One electron on the bare nuclei of C₂H₃FS (SMILES F/C=C\S)

The 7 nuclei of C₂H₃FS are fixed by this idealized Z-matrix, in bohr and degrees:
F1
C2 F1 2.55
C3 C2 2.5 F1 123
S4 C3 3.25 C2 123 F1 0
H5 C2 2.05 F1 111 C3 180
H6 C3 2.05 C2 120 F1 180
H7 S4 2.55 C3 98 C2 0
One nonrelativistic electron in ℝ³ has H = −½Δ − Σ Zᵢ/rᵢ in atomic units. We enclose the deepest levels of this ion, C₂H₃FS³⁹⁺.

Bounds are rounded outwards (lower ones down, upper ones up). Percentages come from the printed numbers.

Near a nucleus Z, the other 6 attract by Φ + U₁ + U₂ + …, where the multipole Uₗ has the angular mean square (Mₗrˡ)²/(2l+1), so M₁ is the field. Its 1s level should be near e = −Z²/2 − Φ. Distances are shown rounded, but all sums use them unrounded.
F1: Φ = 6/2.55 + 6/4.44 + 16/5.69 + 1/3.80 + 1/6.28 + 1/4.37 ≈ 7.169, so e ≈ −47.669. The fields, 0.92 from C2, 0.49 from S4, 0.30 from C3, 0.069 from H5 and 2 more, combine to M₁ = 1.62; M₂ = 0.421 and M₃ = 0.145.
S4: Φ = 9/5.69 + 6/5.07 + 6/3.25 + 1/7.01 + 1/4.56 + 1/2.55 ≈ 5.366, so e ≈ −133.366. The fields, 0.57 from C3, 0.28 from F1, 0.23 from C2, 0.15 from H7 and 2 more, combine to M₁ = 1.10; M₂ = 0.220 and M₃ = 0.066.

Cutting space into disjoint balls and their exterior, with Neumann conditions, lowers every level. For a nucleus alone in a ball of radius d, the slopes of hydrogen's regular s and p solutions at Zd give floors, in units of Z²: S (d = 1) has its first two levels above −0.501×256 and −0.126×256; F (d = 1.2) has its first two levels above −0.501×81 and −0.136×81; C (d = 0.7) has no level under −0.522×36; H (d = 0.6) has no level under −2.557. In S4's ball the others attract by at most Σ Z/(distance − 1) ≈ 9/4.69 + 6/4.07 + 6/2.25 + 1/6.01 + 1/3.56 + 1/1.55, which rounds up to 7.2. The exterior's potential is harmonic, so it is lowest on some ball's surface. For each ball, here are that attraction, the floors under its first two levels, and the floor under the potential on its surface.
ball | others | first | second | surface
F1 | 10.8 | −51.4 | −21.9 | −18.3
C2 | 13.2 | −32.0 | – | −21.8
C3 | 13.4 | −32.2 | – | −22.0
S4 | 7.2 | −135.5 | −39.5 | −23.2
H7 (the worst H) | 13.9 | −16.5 | – | −15.6
So at most 2 levels lie under ρ = −39.5, set by S4's second level, and the ground energy is at least −135.5, against −800 for the united atom. The balls tried give no ρ a full hartree above the 1s levels of C, so those aren't enclosed.

With that count, Temple's lower bound lies about σ²/(−39.5 − e) under the energy of a trial function with variance σ². A plain 1s has σ² ≈ M₁²/Z² + 9M₂²/2Z⁴ + 45M₃²/Z⁶. The factor 1 + Σ Uₗ(1/(lZ²) + r/((l+1)Z)), over l ≤ L, cancels those multipoles and gains about 9M₁²/4Z⁴ + 15M₂²/2Z⁶ + 525M₃²/8Z⁸.
F1: σ² ≈ 1.62²/81 + 0.421²/1458 + 0.145²/11810 ≈ 0.033, and with every remainder bounded it is at most 0.033, costing 0.033/8.17 = 0.0040. Polarizing gains 0.00090 + 2.5×10⁻⁶ + 3.2×10⁻⁸, and leaves σ² ≤ 0.00017, 8.6×10⁻⁶, 6.2×10⁻⁶ for L = 1, 2, 3.
S4: σ² ≈ 1.10²/256 + 0.220²/14564 + 0.066²/372827 ≈ 0.0047, and with every remainder bounded it is at most 0.0047, costing 0.0047/93.9 = 5.0×10⁻⁵. Polarizing gains 4.2×10⁻⁵ + 2.2×10⁻⁸ + 6.7×10⁻¹¹, and leaves σ² ≤ 3.6×10⁻⁶, 2.5×10⁻⁸, 1.3×10⁻⁸ for L = 1, 2, 3.

Lehmann's method treats the 2 functions together: if (H−λ)(H−ρ) is negative on the span of m of them, m levels lie between λ and ρ. Terms between sites are bounded by Cauchy–Schwarz. This and Ritz's upper bounds take 0.2 s of interval arithmetic. The table has each level's enclosure without polarization, its widths before rounding as L grows, and the best enclosure.
level | near | L=0 | widths at L=1, 2, 3 | best | width/Φ
1 | S4 | [−133.366444, −133.366393] | 4×10⁻⁸, 3×10⁻¹⁰, 1×10⁻¹⁰ | [−133.366435060, −133.366435059] | 2×10⁻⁸%
2 | F1 | [−47.6726, −47.6685] | 2×10⁻⁵, 1×10⁻⁶, 7×10⁻⁷ | [−47.6694148, −47.6694140] | 1×10⁻⁵%

To more digits F1's e is in [−47.6685095, −47.6685094], so level 2 lies between 0.000904 and 0.000906 below it. The balls' −135.5 was 1.6% too low.